Anisotropic chiral Rabi model with a Stark term and a Kerr term: fourth level of a sector

A doublet (σz = ±1, σ₊ = σ₋† = |↑⟩⟨↓|) couples to untruncated oscillators a and b. In units of a's quantum,
H = a†a + 1.5b†b + 0.1σz a†a + 0.02a†²a² + (aσ₊ + a†σ₋) + 0.6(b†σ₊ + bσ₋).
Enclose the fourth-lowest eigenvalue E among the states that H connects to |0,1,↓⟩ (no quanta in a, one in b).

Bounds are rounded outwards (lower ones down, upper ones up). Gaps come from the printed numbers.

aσ₊ annihilates |0,1,↓⟩, and b†σ₊ and a†σ₋ alternately generate |0,1,↓⟩, |0,2,↑⟩, |1,2,↓⟩, |1,3,↑⟩, |2,3,↓⟩, …. In this chain d(n) = ⟨n|H|n⟩ and β(n) = ⟨n−1|H|n⟩², counting sites from 0.
|j,j+1,↓⟩: d(2j) = j + 1.5(j+1) − 0.1j + 0.02j(j−1) = 0.02j² + 2.38j + 1.5, β(2j) = j.
|j,j+2,↑⟩: d(2j+1) = j + 1.5(j+2) + 0.1j + 0.02j(j−1) = 0.02j² + 2.58j + 3, β(2j+1) = 0.36(j+2).
Thus d = 1.5, 3, 3.9, 5.6, 6.34, 8.24, 8.82, 10.92, … and β = 0, 0.72, 1, 1.08, 2, 1.44, 3, 1.8, ….

For any weight q > 0, a link can lower the energy by at most qψ(n)² + (β/q)ψ(n−1)², by a completed square. So H ≥ diag R, with R(n) = d(n) − q(n) − β(n+1)/q(n+1) and q(0) = 0. For the tail, q(2j) = j and q(2j+1) = 0.5(j+2) give
R(2j) = 0.02j² + 2.38j + 1.5 − j − 0.72 = 0.02j² + 1.38j + 0.78,
R(2j+1) = 0.02j² + 2.58j + 3 − 0.5(j+2) − 1 = 0.02j² + 2.08j + 1.
Beyond site 8, R(n) ≥ R(10) = 8.18 ≥ x = 4.986, so there the pivots of H − x, eliminated inwards by p(n) = d(n) − x − β(n+1)/p(n+1), are at least q(n). From q(9) = 3, rounding down:
p(8): 6.354 − 2.16/3 → 5.634
p(7): 5.934 − 4/5.634 → 5.224
p(6): 3.834 − 1.8/5.224 → 3.489
p(5): 3.254 − 3/3.489 → 2.394
p(4): 1.354 − 1.44/2.394 → 0.752
p(3): 0.614 − 2/0.752 → −2.046
p(2): −1.086 + 1.08/2.046 → −0.559
p(1): −1.986 + 1/0.559 → −0.198
p(0): −3.486 + 0.72/0.198 → 0.15
With three negative pivots, Sylvester's law of inertia allows at most three levels below x, so E ≥ 4.986.

Cutting the chain after site 8 can only raise each level (Ritz). At x = 4.989, rounding up:
p(8): 6.351 → 6.351
p(7): 5.931 − 4/6.351 → 5.302
p(6): 3.831 − 1.8/5.302 → 3.492
p(5): 3.251 − 3/3.492 → 2.392
p(4): 1.351 − 1.44/2.392 → 0.749
p(3): 0.611 − 2/0.749 → −2.059
p(2): −1.089 + 1.08/2.059 → −0.564
p(1): −1.989 + 1/0.564 → −0.215
p(0): −3.489 + 0.72/0.215 → −0.14
Four are negative, so E < 4.989.

Likewise, with more digits and enough sites to converge, for levels 1 to 5:
level | uncoupled | lower | upper
1 | 1.5 | 1.0422 | 1.0423
2 | 3 | 2.5636 | 2.5637
3 | 3.9 | 3.9240 | 3.9241
4 | 5.6 | 4.9876 | 4.9877
5 | 6.34 | 6.4206 | 6.4207
Levels 3 and 4 stay at least 1.06 apart.

Levels 3 to 5 have the mean spacing D ≈ 1.25. Each row is a separate certificate, whose pivots keep more digits than the worked ones.
last site kept | lower (pivots) | upper (chain cut there) | gap/D | time
3 | 3.62 (tail) | 6.17 | 2.0 | 4 ms
4 | 4.94 | 5.20 | 0.21 | 6 ms
6 | 4.978 | 4.994 | 0.013 | 6 ms
7 | 4.9871 | 4.9885 | 0.0011 | 3 ms
9 | 4.9876610 | 4.9876657 | 3.8e-6 | 3 ms
11 | 4.9876631275 | 4.9876631342 | 5.4e-9 | 3 ms
(tail): set by the least R further out.

The uncertified eigenvector's largest weights are 36% on |1,2,↓⟩, 33% on |2,3,↓⟩ and 11% on |0,2,↑⟩, with ⟨a†a⟩ ≈ 1.33, ⟨b†b⟩ ≈ 2.62 and ⟨σz⟩ ≈ −0.424.